Weighted cluster bounds for the Hubbard model on a chain with four-rings and five sites per cell at n = 1

Spin-½ electrons move on an infinite one-dimensional lattice with sites A, B, C, D and E in each cell. Each cell's bonds, with the far end's cell offset in brackets, are of two types:
  α: A–B, B–C, A–B(1), C–B(1)
  β: A–D, C–E
Coordination numbers are 3 for A and C, 4 for B, and 1 for D and E.

  H = −Σ_bonds t T_ij + Σ_sites (U/2) q_i²,

with T_ij = Σ_σ (c†_iσ c_jσ + h.c.) and q_i = n_i − 1. Here t = 1 and U = 10. There is n = 1 electron per site, and e is the ground-state energy per site. How well do clusters of 2 to 8 sites, and stars, bound e from below?

Bounds are rounded outwards (lower ones down, upper ones up), and levels are rounded down unless marked “about”. Unless stated otherwise, gaps and percentages come from the printed numbers.

Single bonds. Sharing each site's terms equally among its bonds writes H as a sum of two-site operators h.
  α, 4 per cell (1 = A, 2 = B): h = −T_12 + (5/3) q_1² + 1.25 q_2². Its covalent and even ionic singlets form [[0, −2], [−2, 35/12]]. With N = 0 to 4 electrons the lowest levels are 35/12, 35/24 − (1/24)√601 ≥ 0.4368, −1.0169, 35/24 − (1/24)√601 ≥ 0.4368 and 35/12.
  β, 2 per cell (1 = A, 2 = D): h = −T_12 + (5/3) q_1² + 5 q_2². Its covalent and even ionic singlets form [[0, −2], [−2, 20/3]]. The levels are 20/3, 10/3 − (1/3)√34 ≥ 1.3896, 10/3 − (2/3)√34 ≥ −0.5540, 10/3 − (1/3)√34 ≥ 1.3896 and 20/3.
The minima add, so e ≥ [4 × (−1.0169) + 2 × (−0.554)]/5 ≥ −1.0352.

Stars. Give each site its own terms and half of each of its bonds. Its neighbours then enter through a single orbital 2, with hopping ½√(Σt²).
  A and C: Σt² = 3 × 1², so h = −√0.75 T_12 + 5 q_1², with lowest levels 5, 2.5 − √7 ≥ −0.1458, 2.5 − 0.5√37 ≥ −0.5414, 2.5 − √7 ≥ −0.1458 and 5 for N = 0 to 4.
  B: Σt² = 4 × 1², so h = −T_12 + 5 q_1², with lowest levels 5, 2.5 − 0.5√29 ≥ −0.1926, 2.5 − 0.5√41 ≥ −0.7016, 2.5 − 0.5√29 ≥ −0.1926 and 5 for N = 0 to 4.
  D and E: Σt² = 1², so h = −0.5 T_12 + 5 q_1², with lowest levels 5, 2.5 − 0.5√26 ≥ −0.0496, 2.5 − 0.5√29 ≥ −0.1926, 2.5 − 0.5√26 ≥ −0.0496 and 5 for N = 0 to 4.
So e ≥ [2 × (−0.5414) − 0.7016 + 2 × (−0.1926)]/5 ≥ −0.4340.

Upper bounds come from trial states. Uncorrelated sites, filled at random so as to minimize just the on-site terms, have energy 0. A Hartree–Fock state (local spins up to 0.49, a net spin of 0.10 per site) gives e ≤ −0.2338. Matrix-product states of bond dimension 16, 40 and 100 give e ≤ −0.2830, −0.2892 and −0.2894, the last with Sᶻ = 1/2 per cell. A gap is the distance from a lower bound to −0.2894, relative to the energy 0.2894 gained over the uncorrelated sites.

Anderson's clusters. Averaging a ground state over the lattice's symmetries keeps its energy and gives equivalent terms equal means. The equivalent sites are A ~ C and D ~ E. So if a cluster operator h has the same total coefficient, for each type of term, as one cell of H, then 5e = ⟨h⟩, which is at least the lowest level λ of h over all sectors of particle number and Sᶻ. Particle–hole symmetry makes a chemical potential unnecessary. A cluster's means refer to the lowest state of h, or to a mixture if there are several. The table gives the lower bound on e when each total is shared equally, and when the shares are optimized. Sites are named by position, so B1 is site B of cell 1.
row | sites | shape | bonds | largest sector | equal weights | optimized | gap | seconds
(a) | A0 B0 D0 | path | 1α 1β | 9 | −0.7410 | −0.7410 | 156% | <0.1
(b) | A0 B0 C0 D0 | path | 2α 1β | 36 | −0.5862 | −0.5388 | 86% | <0.1
(c) | A0 B0 D0 B1 | star | 2α 1β | 36 | −0.4336 | −0.4336 | 50% | <0.1
(d) | A0 B0 C0 D0 B1 | 4-ring, one dangling site | 4α 1β | 100 | −0.4155 | −0.3655 | 26% | <0.1
(e) | A0 B0 C0 D0 E0 B1 | 4-ring, two dangling sites | 4α 2β | 400 | −0.3532 | −0.3532 | 22% | <0.1
(f) | A0 B0 C0 D0 E0 A1 B1 | 4-ring, three dangling sites | 5α 2β | 1225 | −0.3924 | −0.3315 | 15% | 0.8
(g) | A0 B0 C0 D0 A1 B1 C1 B2 | two 4-rings, one dangling site | 8α 1β | 4900 | −0.4463 | −0.3242 | 12% | 11
(h) | A0 B0 C0 D0 E0 A1 B1 C1 | 4-ring, four dangling sites | 6α 2β | 4900 | −0.3999 | −0.3141 | 8.5% | 4
With equal weights (f), (g) and (h) each lose to some smaller cluster. Optimized, (f) with 7 sites beats every equal-weight row. At equal size, optimized (h) beats (g) despite having fewer bonds.

Number the sites as listed, from 1. Row (b) has bonds α 12 23, β 14. Its optimized weights round to
  h = −2.88 T_12 − 1.12 T_23 − 2 T_14 + 10.29 q_1² − 0.29 q_3² + 5 q_2² + 10 q_4².
With 0, 1, 2, … electrons the lowest levels are about 25.00, 12.20, 2.53, −2.691, −2.694, −2.691, 2.53, 12.20, 25.00. The proved minimum gives e ≥ −2.6940/5 = −0.5388.

Row (d) has bonds α 12 15 23 35, β 14. Its optimized weights round to
  h = −3.25(T_12 + T_15)/2 − 0.75(T_23 + T_35)/2 − 2 T_14 + 10.15 q_1² − 0.15 q_3² + 5(q_2² + q_5²)/2 + 10 q_4².
The levels are about 25.00, 12.63, 3.41, 0.30, −1.833, −1.827, −1.833, 0.30, 3.41, 12.63, 25.00. The proved minimum gives e ≥ −1.8333/5 ≥ −0.3667. A separate certificate, not shown, has less rounded coefficients, and its own minimum over all particle numbers gives −0.3655.

Row (h) has bonds α 12 17 23 37 67 78, β 14 35. In its certificate, h is the sum over rows of the coefficient times the average of the operators.
operators | equal share | mean at equal shares (uncertified) | optimized coefficient, rounded
T_ij on α bonds, total −4:
  T_12, T_23 | 1/3 | 0.50 | −1.21
  T_17, T_37 | 1/3 | 0.40 | −2.1
  T_67, T_78 | 1/3 | 0.67 | −0.69
q_i² on A and C, total 10:
  q_1², q_3² | 1/2 | 0.10 | 10
  q_6², q_8² | 1/2 | 0.04 | 0
q_i² on B, total 5:
  q_2² | 1/2 | 0.06 | 0.3
  q_7² | 1/2 | 0.12 | 4.7
The terms that leave no choice add −2(T_14 + T_35)/2 + 10(q_4² + q_5²)/2.
The levels are about 25.00, 18.23, 12.07, 6.87, 2.41, −1.10, −1.48, −1.570, −1.570, −1.570, −1.48, −1.10, 2.41, 6.87, 12.07, 18.23, 25.00. The proved minimum gives e ≥ −1.5704/5 ≥ −0.3141. Equal weights let ⟨T_67⟩ exceed ⟨T_17⟩ by 0.27, and the optimum brings both to about 0.46.

Reweighting (h) gains 0.0858, or 78% of its gap at equal weights. By the unrounded bounds of separate runs, reweighting only q_i² gives 52% of that gain and only T_ij gives 9%.

The gap 0.0247 of (h) splits among the terms of H by the difference of their uncertified means:
term | coefficient per site | mean in the bound | in the best trial state | part of the gap
T_ij on α bonds | −0.8 | 0.4632 | 0.3930 | 0.056
T_ij on β bonds | −0.4 | 0.5926 | 0.5981 | −0.002
q_i² on A and C | 2 | 0.0758 | 0.0656 | −0.020
q_i² on B | 1 | 0.0810 | 0.0734 | −0.008
q_i² on D and E | 2 | 0.0305 | 0.0299 | −0.001

Result: −0.3141 ≤ e ≤ −0.2894, a gap of 8.5%. The lower bound comes from row (h), as worked above. The best mean-field energy found, −0.2338, is too high by 0.0556 to 0.0803.